Branching on symmetry in a 2-RDM bound: 6 electrons in 7 orbitals of the molecule [BeH][NH2]

The molecule BeH₃N (SMILES [BeH][NH2]). It lies in the yz plane. Bond lengths in Å: Be–N 1.51; Be–H3 1.27. We keep 6 electrons in 7 localized RHF/cc-pVDZ orbitals, and freeze the other 8. Filled in the mean field: 1 = σ(Be–N), 2 = σ(Be–H3), 3 = πx(Be–N). Empty: 4 = py(Be), 5 = πx*(Be–N), 6 = σ*(Be–N), 7 = σ*(Be–H3).

H = Σ h_pq E_pq + ½ Σ (pq|rs)(E_pq E_rs − δ_qr E_ps), where E_pq = a_p†a_q + b_p†b_q, and a and b annihilate up and down electrons. Our bounds are for this finite model, defined by these rounded integrals, with h_pq = h_qp, (pq|rs) = (qp|rs) = (rs|pq) and all others zero. Repulsion integrals under 6 were replaced by their mean field. All energies are in millihartree.
h11 = −3007, h22 = −1954, h33 = −2425, h44 = −1684, h55 = −1731, h66 = −1765, h77 = −1217, h12 = 21, h16 = 300, h17 = 8, h26 = −38, h27 = 2, h35 = 211, h67 = −100
(11|11) = 736, (11|22) = 249, (11|33) = 558, (11|44) = 338, (11|55) = 370, (11|66) = 530, (11|77) = 276, (22|22) = 571, (22|33) = 209, (22|44) = 334, (22|55) = 323, (22|66) = 269, (22|77) = 533, (33|33) = 573, (33|44) = 277, (33|55) = 332, (33|66) = 429, (33|77) = 228, (44|44) = 367, (44|55) = 323, (44|66) = 330, (44|77) = 333, (55|55) = 359, (55|66) = 347, (55|77) = 324, (66|66) = 436, (66|77) = 284, (77|77) = 534
(13|13) = 70, (14|14) = 13, (15|15) = 14, (16|16) = 110, (17|17) = 6, (24|24) = 31, (25|25) = 29, (26|26) = 10, (27|27) = 121, (35|35) = 61, (36|36) = 23, (45|45) = 17, (46|46) = 40, (47|47) = 28, (56|56) = 39, (57|57) = 26, (67|67) = 11
(11|12) = −15, (11|16) = −139, (11|17) = −8, (11|26) = 24, (11|27) = 30, (11|35) = −82, (11|67) = −52, (22|16) = 27, (22|26) = −42, (22|27) = −103, (22|35) = 33, (22|67) = 20, (33|12) = −10, (33|16) = −113, (33|26) = 20, (33|27) = 21, (33|35) = −113, (33|67) = −39, (44|16) = 23, (44|27) = 29, (44|35) = 16, (55|26) = 6, (55|27) = 27, (66|12) = −7, (66|16) = −68, (66|26) = 17, (66|27) = 27, (66|35) = −38, (66|67) = −28, (77|16) = 23, (77|26) = −32, (77|27) = −113, (77|35) = 28, (77|67) = 18
(12|16) = 9, (13|15) = −6, (13|25) = 11, (13|36) = −10, (13|56) = 35, (14|24) = 11, (14|46) = 20, (14|47) = 9, (15|25) = 8, (15|36) = 16, (15|56) = 10, (15|57) = 9, (16|17) = −14, (16|35) = 62, (16|67) = 18, (17|35) = −6, (23|25) = 6, (24|46) = 21, (24|47) = 27, (25|36) = 8, (25|56) = 19, (25|57) = 25, (26|27) = 20, (27|67) = −11, (35|67) = 14, (36|56) = 9, (36|57) = 9, (46|47) = 19, (56|57) = 17

We want a narrow window on the energy E of the lowest singlet. Does symmetry help more than further positivity conditions? The variational 2-RDM (two-electron reduced density matrix) lower bound, or bootstrap, is a semidefinite program. Its unknowns are the one- and two-body moments (expectation values), and it minimizes ⟨H⟩ under conditions that the true state meets. The moments that it finds, the minimizer, need not be those of any state. They can be taken real, and averaged over spin rotations and the changes of orbitals' signs that leave H unchanged. We start with the sum rules ⟨N⟩ = 6, ⟨E_pq N⟩ = 6⟨E_pq⟩ and ⟨S²⟩ = 0, and with ⟨O†O⟩ ≥ 0 for every O that removes two electrons (the P condition), adds two (Q) or moves one (G). Our plan from the start is to branch on a symmetry. In the first step we compare that with some cheap conditions, and then we set a target for the gap. At each later step we try further conditions, going on to larger ones, up to a limit, if none gains much. We shortlist them by their results, and from that list keep the cheapest that meets the target, or else the cheapest that gains at least three quarters as much as the best.

For orbital 1, say, α1 = a1†a1, β1 = b1†b1, α1′ = 1 − α1, n1 = E11, m1 = 2 − n1, S1 is its spin, and z1, s1 and d1 project on zero, single and double occupation. A configuration lists the number of electrons in each orbital. The upper bound comes from a trial state, here the lowest singlet eigenvector, at −9001.581. Its main configurations, with their weights rounded down, are 2220000 97.1%, 2020002 0.65%, 1210110 0.62%, 2200200 0.48%, 0220020 0.31%, 2210100 0.25%. Numbers are computed in floating point unless they are called proved. Proved bounds are rounded outwards. Unproved energies and gains can be off by 1 in their last digit, as we round them so that they add up. Working uses the printed numbers, an expectation value given without working uses the unrounded moments, and a 0 may be a small number rounded.

Step 1. P, Q and G give −9005.459, which leaves a gap of 3.878. We show a few of the moments, rounded, in units of 10⁻⁴. We mostly pick ones that differ a lot from the trial state's, or that a test below depends on.
moment | meaning | trial state | minimizer
m1m2 | holes in σ(Be–N) times holes in σ(Be–H3) | 8 | 151
m2m3 | holes in σ(Be–H3) times holes in πx(Be–N) | 10 | 257
m2n5 | holes in σ(Be–H3) times electrons in πx*(Be–N) | 33 | 252
m3n4 | holes in πx(Be–N) times electrons in py(Be) | 1 | 136
m3n5 | holes in πx(Be–N) times electrons in πx*(Be–N) | 302 | 417
E52² | a pair from σ(Be–H3) to πx*(Be–N) | −444 | −924
E53² | a pair from πx(Be–N) to πx*(Be–N) | −1396 | −1584
Against the trial state, the minimizer changes the terms of H that move no electrons by +4.78. Among the others, it saves most on moving a pair from σ(Be–H3) to πx*(Be–N) (−1.39), then a pair from πx(Be–N) to πx*(Be–N) (−1.15), then two electrons from σ(Be–N) and πx(Be–N) to πx*(Be–N) and σ*(Be–N) (−1.01).
With K = n4 + n5 + n6 + n7 electrons excited, ⟨K(K − 1)⟩/⟨K⟩ would be 1 for double excitations alone. It is 0.99 in the trial state and 2.14 in the minimizer, whose excitations come in larger bunches.

To find the numbered tests, we scan thousands of simple inequalities at the minimizer, and pick a few that it breaks, favouring short ones with a large estimated gain. For contrast, we sometimes add one that it meets.

(1) X = β1′ + α3′ + β3′ − β4 − α5 takes integer values, so X(X − 1) ≥ 0.
⟨½X(X − 1)⟩ = ⟨β4 + α5 + β1′α3′ + β1′β3′ − β1′β4 − β1′α5 + α3′β3′ − α3′β4 − β3′β4 − α3′α5 − β3′α5 + β4α5⟩ = 38 + 132 + 29 + 12 − 27 − 31 + 75 − 33 − 36 − 125 − 84 + 21 = −29, which is impossible. The trial state gives 31. Mixing in 29/60 ≈ 48% of the trial state would repair it, so alone it can close at most that much of the gap.

Erdahl's T1 condition is ⟨O†O + OO†⟩ ≥ 0 for any sum O of products of three annihilators. The three-body terms cancel. T2 is like T1, but for products of a creator followed by two annihilators. T2′ extends T2 by letting each of its two squares add its own single annihilators, on any of the same orbitals, to O. Braces limit O to some orbitals. Three sets in braces give the orbitals for each of O's three factors. Doublet or quartet limits O to that spin.
A condition's cost is its number of Lagrange multipliers: one for an equation or inequality, and r(r + 1)/2 for each spin block with r rows, which makes 3724 for P, Q and G. Its least eigenvalue is that of its matrix at the current minimizer, in the moments' units, with a row for each distinct product of operators. Its gain is the rise in the bound when we add it and solve again.
To search for good orbitals for a type of condition, we estimate the gains of many choices, solve with up to three of the most promising, and list the best. Other candidates may just take the orbitals of a numbered test. In all we solve with 10 conditions, and list 4.
condition | cost | least eigenvalue | gain
(1) alone | 1 | – | 0.190
T1 on {1,3,6,7} | 220 | −12 | 0.255
T2′ on {5}†{1,3}{5,6,7} | 274 | −14 | 0.288
doublet T1 on {1,2}{3,5}{1,2,6,7} | 300 | −29 | 0.619

Now consider symmetry. Every term of H changes the number of electrons in {4}, {3,5} or {3,4,5} by an even amount, so an eigenstate can be taken to have a definite parity there, which is that of the number of singly occupied orbitals.
{4} is even in the trial state, which requires −s4 = 0. The minimizer has ⟨−s4⟩ = −3, which shows that it mixes in the other parity.
{3,5} is even in the trial state, which requires −s3 + s5 = 0. The minimizer has ⟨−s3 + s5⟩ = −131 + 72 = −59, which shows that it mixes in the other parity.
{3,4,5} is even in the trial state, which requires four inequalities. The minimizer does worst on −s3 + s4 + s5 ≥ 0, with ⟨−s3 + s4 + s5⟩ = −131 + 3 + 72 = −56, which shows that it mixes in the other parity.

We can ask that a few orbitals have a positive reduced density matrix, with only the electron numbers and spins that the other orbitals can complete. Its higher moments are new unknowns, shared with any other condition on those orbitals.
We can add the density matrix of such a set with both parities, or branch: solve once with only its even states and once with only its odd ones, and take the lower of the two bounds.
orbitals | both parities | even | odd | gain
{4} | −9005.459 | −9005.407 | −8768.791 | 0.052
{3,5} | −9005.434 | −9005.040 | −8773.049 | 0.419
{3,4,5} | −9005.309 | −9004.831 | −8701.747 | 0.628
As planned, we branch. Going by the table, we pick {3,4,5}, which gains more than the best of the conditions above, though we put a low cap on their cost. The density matrix with both parities already gives 0.150 of that gain. Adding all of T1 instead would gain 2.881 at a cost of 6958. The odd branch is already above the trial state, so only the even one needs more work, and its gap is 3.250. We set a target of 0.3. From now on, a density matrix keeps only the states that can occur in that branch.

Step 2.
moment | meaning | trial state | minimizer
m1n6 | holes in σ(Be–N) times electrons in σ*(Be–N) | 195 | 229
m2m3 | holes in σ(Be–H3) times holes in πx(Be–N) | 10 | 218
m2n5 | holes in σ(Be–H3) times electrons in πx*(Be–N) | 33 | 214
m3n6 | holes in πx(Be–N) times electrons in σ*(Be–N) | 87 | 168
E53² | a pair from πx(Be–N) to πx*(Be–N) | −1396 | −1600
⟨K(K − 1)⟩/⟨K⟩ is 2.08, against 0.99 in the trial state.

(2) This tests the amplitude for moving an electron from σ*(Be–N) to σ*(Be–H3) with the T1 operators u = a1a3a6 and v = a1a3a7, writing (u,v) for ⟨u†v + vu†⟩.
(u,u) = ⟨α1α3α6 + α1′α3′α6′⟩ = ⟨α6 + α1′α3′ − α1′α6 − α3′α6⟩ = 88 + 10 − 71 − 39 = −12, which is already impossible
(v,v) = ⟨α1α3α7 + α1′α3′α7′⟩ = ⟨α7 + α1′α3′ − α1′α7 − α3′α7⟩ = 79 + 10 − 11 − 24 = 54
(u,v) = ⟨a7†a6 − a7†a6α1′ − a7†a6α3′⟩ = 31 − 3 − 13 = 15
For O = 4u − v, (O,O) = 16(−12) + 54 − 8(15) = −258, which is impossible. The trial state gives 39.

(3) X = α1′ + α3′ − α6 takes integer values, so X(X − 1) ≥ 0.
⟨½X(X − 1)⟩ = ⟨α6 + α1′α3′ − α1′α6 − α3′α6⟩ = 88 + 10 − 71 − 39 = −12, which is impossible. The trial state gives 9.9.

A density matrix has a row for each allowed state. Higher moments are chosen to make the least eigenvalue as large as possible, even where kept conditions share them.
We solve with 19 conditions, and list 10.
condition | cost | least eigenvalue | gain
(2) alone | 1 | – | 0.468
(2) with any coefficients | 3 | −16 | 0.470
density matrix of {2,5} | 15 | −0.78 | 0.015
(3) for every choice of orbitals | 35 | – | 0.212
T1 on {1,3,6} | 37 | −12 | 0.206
density matrix of {1,3,6} | 105 | −0.75 | 0.206
quartet T1 on {1,2,3,5,6,7} | 210 | −18 | 0.855
T2 on {5,6}†{1}{2,3,5,6,7} | 265 | −20 | 0.483
doublet T1 on {1,2}{3,5}{1,2,6,7} | 300 | −23 | 0.626
T1 on {1,6}{3,5}{2,6,7} | 308 | −22 | 1.032
We keep quartet T1 on {1,2,3,5,6,7}, and the gap falls to 2.395.

Step 3.
moment | meaning | trial state | minimizer
d4 | py(Be) doubly occupied | 12 | 34
m2m3 | holes in σ(Be–H3) times holes in πx(Be–N) | 10 | 214
m2n5 | holes in σ(Be–H3) times electrons in πx*(Be–N) | 33 | 201
S1·S4 | spin correlation of σ(Be–N) and py(Be) | 0 | −6
E52² | a pair from σ(Be–H3) to πx*(Be–N) | −444 | −772
⟨K(K − 1)⟩/⟨K⟩ is 2.23, against 0.99 in the trial state.

(4) W = 2 S1·S4 + S2·S4 vanishes unless py(Be) has an unpaired electron. If only orbital 1 has one too, W ≥ −3/2, and if only 2 has, W ≥ −¾. If both have, W is ¾ in the quartet and −¾ ± ½√3 in the doublets. So, rounding down, W ≥ −(13/8) s4.
⟨(13/8) s4 + 2 S1·S4 + S2·S4⟩ = (13/8)(2) + 2(−6) + (−1) = −9.75, which is impossible. The trial state gives 0.

(5) This tests the amplitude for moving a pair from σ(Be–H3) to πx*(Be–N) with the T2 operators u = b2†a3a5, v = b6†a3a5, w = b5†a3a6 and x = b5†a2a3.
(u,u) = ⟨β2′α3α5 + β2α3′α5′⟩ = ⟨α3′ − β2′α3′ + β2′α5 − α3′α5⟩ = 4
(v,v) = ⟨α3α5β6′ + α3′α5′β6⟩ = ⟨α5 − α3′α5 + α3′β6 − α5β6⟩ = 8
(w,w) = ⟨α3β5′α6 + α3′β5α6′⟩ = ⟨α6 + α3′β5 − α3′α6 − β5α6⟩ = 92
(x,x) = ⟨α2α3β5′ + α2′α3′β5⟩ = ⟨1 − α2′ − α3′ − β5 + α2′α3′ + α2′β5 + α3′β5⟩ = 9812
(u,v) = ⟨b6†b2α3′ − b6†b2α5⟩ = 8
(u,w) = ⟨−a5†b5†b2a6⟩ = 13
(u,x) = ⟨a5†b5†b2a2⟩ = −386
(v,w) = ⟨−a6†b6†b5a5⟩ = −27
(v,x) = ⟨a5†b5†b6a2⟩ = −13
(w,x) = ⟨−a6†a2 + a6†a2α3′ + a6†a2β5⟩ = −93
For O = 20u − 11v − 4w + x, (O,O) = 400(4) + 121(8) + 16(92) + 9812 − 440(8) − 160(13) + 40(−386) + 88(−27) − 22(−13) − 8(−93) = −8534, which is impossible. The trial state gives 6557. So alone it can close at most 8534/15091 ≈ 57% of the gap.

We solve with 38 conditions, and list 12. From a long list like this one we also drop some at random, but never the best of all.
condition | cost | least eigenvalue | gain
(4) alone | 1 | – | 0.019
(5) alone | 1 | – | 0.106
(5) with any coefficients | 10 | −18 | 0.141
density matrix of {1,2,4} | 105 | −2.2 | 0.416
(4) for every choice of orbitals | 210 | – | 0.020
T1 on {1,6}{3,5}{2,6,7} | 308 | −12 | 0.248
T1 on {1,4}{3,5}{1,2,6} | 308 | −16 | 0.194
density matrix of {1,2,6,7} | 462 | −1.8 | 0.817
quartet T2 on {2,5,6}†{1,3,5,6}{2,3,5,6} | 465 | −19 | 0.426
quartet T1 | 630 | −5.2 | 0.079
T1 on {1,2,3,5,6} | 875 | −20 | 0.432
density matrices of {1,2,6,7} and {1,3,5,6} | 1323 | −1.8 | 1.614
We keep the density matrices of {1,2,6,7} and {1,3,5,6}, and the gap falls to 0.781.

Step 4.
moment | meaning | trial state | minimizer
d4 | py(Be) doubly occupied | 12 | 17
m2m3 | holes in σ(Be–H3) times holes in πx(Be–N) | 10 | 115
m3n7 | holes in πx(Be–N) times electrons in σ*(Be–H3) | 4 | 78
S4·S6 | spin correlation of py(Be) and σ*(Be–N) | 0 | 5
E53² | a pair from πx(Be–N) to πx*(Be–N) | −1396 | −1462
Against the trial state, the minimizer changes the terms of H that move no electrons by +2.00. Among the others, it saves most on moving a pair from πx(Be–N) to πx*(Be–N) (−0.40), then two electrons from σ(Be–N) and πx(Be–N) to πx*(Be–N) and σ*(Be–N) (−0.27), then two electrons from σ(Be–N) and σ(Be–H3) to py(Be) (−0.27).
⟨K(K − 1)⟩/⟨K⟩ is 1.45, against 0.99 in the trial state.

(6) An orbital that is empty or doubly occupied acts as a spin ½ (Anderson's pseudospin), which adding a pair flips. W = ¼[(n2 − 1)(n3 − 1) + (E23² + E32²)] is a product of the pseudospins of σ(Be–H3) and πx(Be–N). It is ¼ or −¾ if neither is singly occupied, and otherwise 0. So W ≤ ¼(1 − s3).
⟨¼(1 − s3) − W⟩ = ⟨¼ m2 + ½ z3 − ¼ m2m3 − ½ E32²⟩ = ¼(215) + ½(64) − ¼(115) − ½(44) = 35, so it holds. The trial state gives 59.

(7) The spin of σ*(Be–N) can couple to py(Be) only while that holds one electron, and S4·S6 is −¾ in a singlet and ¼ in a triplet. So S4·S6 ≤ ¼ s4.
⟨¼ s4 − S4·S6⟩ = ¼(8) − 5 = −3, which is impossible. The trial state gives 0.

We solve with 15 conditions, and list 10.
condition | cost | least eigenvalue | gain
(7) alone | 1 | – | 0.034
density matrix of {4,6} | 15 | −1.4 | 0.034
T1 on {2,3,5,7} | 220 | −3.5 | 0.007
density matrices of {1,4,6}, {2,4,6}, {3,4,6} and {4,5,6} | 420 | −0.38 | 0.049
density matrix of {1,2,6,7} | 462 | 0 | 0.000
quartet T1 | 630 | 0 | 0.000
T1 on {1,2,3}{1,5,6,7}{2,3,5,6,7} | 2020 | −11 | 0.164
T1 on {1,2,3,7}{1,3,5,6,7}{2,3,5,6,7} | 2556 | −13 | 0.218
T1 on {1,2,3,5,6,7} | 2695 | −13 | 0.229
T2 on {2,3,5,7}†{2,3,7}{2,3,5,6,7} | 4236 | −14 | 0.124
The last addition has cut the gain of the density matrix of {1,2,6,7} from 0.817 to 0.000. We keep T1 on {1,2,3,7}{1,3,5,6,7}{2,3,5,6,7}, and the gap falls to 0.563.

Step 5. The unit is now 10⁻⁵.
moment | meaning | trial state | minimizer
d4 | py(Be) doubly occupied | 120 | 172
m2m3 | holes in σ(Be–H3) times holes in πx(Be–N) | 101 | 734
n4n6 | electrons in py(Be) times electrons in σ*(Be–N) | 5 | 374
S2·S4 | spin correlation of σ(Be–H3) and py(Be) | 0 | −32
E61E53 | electrons from σ(Be–N) to σ*(Be–N) and from πx(Be–N) to πx*(Be–N) | −14840 | −15057
⟨K(K − 1)⟩/⟨K⟩ is 1.32, against 0.99 in the trial state.

(8) The spin of py(Be) can't pair fully with σ(Be–H3) and πx(Be–N) at once. They have spin j ≤ 1, and its product with a spin ½ is at least −(j + 1)/2. So S4·(S2 + S3) ≥ −s4.
⟨s4 + S2·S4 + S3·S4⟩ = 39 + (−32) + (−28) = −21, which is impossible. The trial state gives 0.

(9) W = S3·S4 − S4·S6 vanishes unless py(Be) has an unpaired electron. If only orbital 3 has one too, W ≥ −¾, and if only 6 has, W ≥ −¼. If both have, W is 0 in the quartet and ±½√3 in the doublets. So, rounding down, W ≥ −⅞ s4.
⟨⅞ s4 + S3·S4 − S4·S6⟩ = ⅞(39) + (−28) − 35 ≈ −28.9, which is impossible. The trial state gives 0.

We solve with 17 conditions, and list 12.
condition | cost | least eigenvalue | gain
(9) alone | 1 | – | 0.016
(8) alone | 1 | – | 0.007
density matrix of {3,4,6} | 105 | −3.2 | 0.037
density matrix of {2,3,4} | 105 | −0.69 | 0.008
quartet T1 | 630 | −16 | 0.006
T1 on {1,2,3,5,6,7} | 2695 | −12 | 0.011
T1 on {1,2,4,5,6,7} | 2695 | −65 | 0.071
T2′ on {2,3,4,5,7}†{5,6}{1,3,4,5} | 4635 | −42 | 0.064
T2 on {2,3,4,5,6,7}†{5,6}{1,3,4,5} | 4998 | −38 | 0.062
all of T1 | 6958 | −67 | 0.154
T2′ on {2,3,4,5,6,7}†{1,2,3,5,6}{1,2,3,4,5,6} | 29295 | −113 | 0.345
T2′ on {1,2,3,5,6,7} | 30201 | −144 | 0.468
The last addition has raised the gain of quartet T1 from 0.000 to 0.006. We keep T2′ on {2,3,4,5,6,7}†{1,2,3,5,6}{1,2,3,4,5,6}, and the gap falls to 0.218.

That meets the target. Without branching, the same additions and the density matrix of {3,4,5} with both parities would leave 0.284. For comparison, the even branch would leave 0.801 with all of T1 at a cost of 6958, or 0.057 with all of T2′ at a cost of 74781.

For the conditions that we kept, the Lagrange multipliers write H as a constant plus terms with nonnegative expectation values (a sum-of-squares certificate, too long to print). Rounding them and the trial state, checking in exact arithmetic and rounding the result outwards proves that the odd branch is at least −8701.747, and that −9001.799 ≤ E ≤ −9001.580.
Evaluating the certificate in the trial state shows where the remaining gap is, rounded so as to add up: 0.008 in P, 0.014 in Q, 0.032 in G, 0.004 in the density matrix of {3,4,5}, 0.006 in quartet T1 on {1,2,3,5,6,7}, 0.049 in the density matrices of {1,2,6,7} and {1,3,5,6}, 0.020 in T1 on {1,2,3,7}{1,3,5,6,7}{2,3,5,6,7} and 0.085 in T2′ on {2,3,4,5,6,7}†{1,2,3,5,6}{1,2,3,4,5,6}.